Handy–Bessis bounds for the potential −3/r + 0.5r + 0.25r² (two dimensions, ℓ = 0)

A particle in two dimensions has H = p² + V(r), with V = −3/r + 0.5r + 0.25r² and ħ = 2m = 1. Its angular momentum is ℓ = 0. Bound the lowest level of this sector, E₀.

Bounds, including derived ones, are rounded outwards (lower ones down, upper ones up). Widths and widening factors come from the printed numbers.

The reduced radial function u obeys −u″ + Uu = Eu, with U = −0.25r⁻² − 3r⁻¹ + 0.5r + 0.25r², and vanishes at the origin like √r. The lowest state has no node, so μₜ = ∫rᵗ Gu dr, with G = √r, are the moments of a positive measure. For a test function Gh, (H − E)Gh = GR with
  R = −h″ − r⁻¹h′ + (0.25r² + 0.5r − 3r⁻¹ − E)h.
At E = E₀, ∫GRu dr = 0. Taking h = rᵗ gives
  0.25μₜ₊₂ + 0.5μₜ₊₁ − Eμₜ − 3μₜ₋₁ − t²μₜ₋₂ = 0
With μ₀ = 1, in terms of E, μ₁ and μ₋₁,
  μ₂ = 4E − 2μ₁ + 12μ₋₁
  μ₃ = 12 − 8E + 4μ₁ + 4Eμ₁ − 20μ₋₁
  μ₄ = −8 + 16E + 16E² + 4μ₁ − 16Eμ₁ + 40μ₋₁ + 48Eμ₋₁
  μ₅ = 16 + 64E − 64E² + 4μ₁ + 48Eμ₁ + 16E²μ₁ + 64μ₋₁ − 176Eμ₋₁

Their Hankel matrix must be positive, also when weighted by r⁻¹. For instance,
  μ₂ − μ₁² = 4E − 2μ₁ + 12μ₋₁ − μ₁² ≥ 0
  μ₁μ₃ − μ₂² = −16E² + 12μ₁ + 8Eμ₁ − 96Eμ₋₁ + 4Eμ₁² + 28μ₁μ₋₁ − 144μ₋₁² ≥ 0
Where that fails, some h has R > 0, which the integral above forbids at E₀. At E = −9.3,
  h = r⁶ − 8r⁵ + 27r⁴ − 50r³ + 57r² − 38.95r + 12.97
  h′ = 6r⁵ − 40r⁴ + 108r³ − 150r² + 114r − 38.95
  h″ = 30r⁴ − 160r³ + 324r² − 300r + 114
  R = 0.25r⁸ − 1.5r⁷ + 12.05r⁶ − 76.4r⁵ + 228.35r⁴ − 327.2375r³ + 231.8675r² − 76.75r + 9.471 + 0.04r⁻¹
R is positive for r > 0, with minimum 0.13 at r ≈ 0.377. As h > 0 too, the local energy E + R/h exceeds E, and E₀ > −9.3 (Barta).
At E = −7.7,
  h = r⁶ + 1000r⁵ − 6000r⁴ + 16000r³ − 23000r² + 18700r − 6700
  h′ = 6r⁵ + 5000r⁴ − 24000r³ + 48000r² − 46000r + 18700
  h″ = 30r⁴ + 20000r³ − 72000r² + 96000r − 46000
  R = 0.25r⁸ + 250.5r⁷ − 992.3r⁶ + 8697r⁵ − 46986r⁴ + 109375r³ − 121425r² + 65640r − 15690 + 1400r⁻¹
R is positive for r > 0, with minimum 220 at r ≈ 0.892. Here h changes sign at r ≈ 0.999. Kept only where h < 0, so that hR < 0, the test function is a trial state of energy below E, so E₀ < −7.7.
The table has the best bounds found as more moments are used, each with an exactly checked h. Diagonalization guides the search for E. The interval's width is relative to the first excitation energy in this sector, E₁ − E₀ ≈ 9.57.

moments up to | matrix size | E₀ | width | seconds
r² | 2 | none | — | 0.02
r⁴ | 3 | ≥ −26.8 | — | 0.04
r⁶ | 4 | [−11.4, −4.9] | 0.68 | 0.04
r⁸ | 5 | [−9.15, −8.0] | 0.12 | 0.04
r¹⁰ | 6 | [−8.835, −8.69] | 0.015 | 0.05
r¹² | 7 | [−8.7986, −8.782] | 0.0017 | 0.06
r¹⁴ | 8 | [−8.79481, −8.7932] | 1.7×10⁻⁴ | 0.07
r¹⁶ | 9 | [−8.794450, −8.79430] | 1.6×10⁻⁵ | 0.08
r²⁰ | 11 | [−8.79441472, −8.7944136] | 1.2×10⁻⁷ | 0.1

With moments up to r¹⁰: leaving out the matrix weighted by r⁻¹ widens the interval to [−8.835, 4.9], by a factor of 95, partly because the search misses an excluded range of E nearer E₀. Any positive factor may multiply both the measure and the test function, which changes the recursion. With moments up to r¹⁰, and factors scaled to the diagonalized state's size:

factor | E₀ | width
exp(−r) | [−8.79487, −8.7925] | 2.5×10⁻⁴
exp(−3r) | [−8.79441477, −8.79441438] | 4.1×10⁻⁸
exp(−8r) | [−27.6, −8.767] | 2.0
exp(−1.3r²) | ≤ −8.755 | —
exp(−3r²) | ≤ −8.785 | —
exp(−8r²) | ≤ −8.42 | —

With the factor exp(−3r),
  R = −h″ + (6 − r⁻¹)h′ + (0.25r² + 0.5r − 9 − E)h
  0.25μₜ₊₂ + 0.5μₜ₊₁ − [9 + E]μₜ + 6tμₜ₋₁ − t²μₜ₋₂ = 0
At E = −8.96,
  h = r² − 30r + 2000
  h′ = 2r − 30
  h″ = 2
  R = 0.25r⁴ − 7r³ + 484.96r² + 1013.2r − 264 + 30r⁻¹
R is positive for r > 0, with minimum 98 at r ≈ 0.160. Also h > 0, so E₀ > −8.96.
At E = −8.76,
  h = r² − 0.1r − 14
  h′ = 2r − 0.1
  h″ = 2
  R = 0.25r⁴ + 0.475r³ − 3.79r² + 5.024r − 1.24 + 0.1r⁻¹
R is positive for r > 0, with minimum 0.094 at r ≈ 0.161. Here h changes sign at r ≈ 3.79, so E₀ < −8.76.

moments up to | E₀ with this factor | width | seconds
r² | none | — | 0.2
r⁴ | [−8.92, −8.772] | 0.015 | 0.03
r⁶ | [−8.79488, −8.7931] | 1.9×10⁻⁴ | 0.03
r⁸ | [−8.794425, −8.794402] | 2.4×10⁻⁶ | 0.04
r¹⁰ | [−8.79441477, −8.79441438] | 4.1×10⁻⁸ | 0.05

Together, these bounds put E₀ in [−8.79441472, −8.79441438].

Perturbation theory about the Coulomb potential −3/r, whose lowest state is √r exp(−3r), multiplies that state by 1 + h₁ + h₂ + …, with
  h₁ = (−15r² − 4r³)/288
  h₂ = (5475r² + 7300r³ + 13275r⁴ + 5832r⁵ + 720r⁶)/7464960
Its partial sums, of the terms as rounded, compare with the best bounds on E₀ as follows.

order | energy term | sum | (sum − nearer bound)/(E₁ − E₀)
0 and 1 | −211/24 ≈ −8.791666667 | −8.791666667 | 2.9×10⁻⁴
2 | −365/124416 ≈ −0.002933706 | −8.794600373 | −1.9×10⁻⁵
3 | ≈ 0.000208831 | −8.794391542 | 2.4×10⁻⁶
4 | ≈ −0.000027051 | −8.794418593 | −4.0×10⁻⁷
5 | ≈ 0.000005095 | −8.794413498 | 9.2×10⁻⁸
6 | ≈ −0.000001275 | −8.794414773 | −5.5×10⁻⁹

Let E* be the lowest level for ℓ = 1. With test functions r^(3/2) exp(−3r) h,
  R = −h″ + (6 − 3r⁻¹)h′ + (0.25r² + 0.5r − 9 + 6r⁻¹ − E)h
  0.25μₜ₊₂ + 0.5μₜ₊₁ − [9 + E]μₜ + 6(t + 1)μₜ₋₁ − t(t + 2)μₜ₋₂ = 0
  μ₂ = 36 + 4E − 2μ₁ − 24μ₋₁
  μ₃ = −120 − 8E + 40μ₁ + 4Eμ₁ + 60μ₋₁
  μ₄ = 1568 + 304E + 16E² − 224μ₁ − 16Eμ₁ − 984μ₋₁ − 96Eμ₋₁
At E = 0.35,
  h = r⁴ + 3r³ + 5r² + 5.8r + 3
  h′ = 4r³ + 9r² + 10r + 5.8
  h″ = 12r² + 18r + 10
  R = 0.25r⁶ + 1.25r⁵ − 6.6r⁴ + 5.9r³ + 4.9r² − 7.73r + 1.55 + 0.6r⁻¹
R is positive for r > 0, with minimum 0.044 at r ≈ 0.794. Also h > 0, so E* > 0.35.
At E = 0.6,
  h = r⁴ − 6r³ − 6r − 1.7
  h′ = 4r³ − 18r² − 6
  h″ = 12r² − 36r
  R = 0.25r⁶ − r⁵ − 12.6r⁴ + 86.1r³ − 171.425r² + 146.75r − 55.68 + 7.8r⁻¹
R is positive for r > 0, with minimum 0.19 at r ≈ 0.979. Here h changes sign at r ≈ 6.17, so E* < 0.6.
Moments up to r¹⁰ put E* in [0.39119, 0.3923], and E* − E₀ in [9.18560, 9.18672].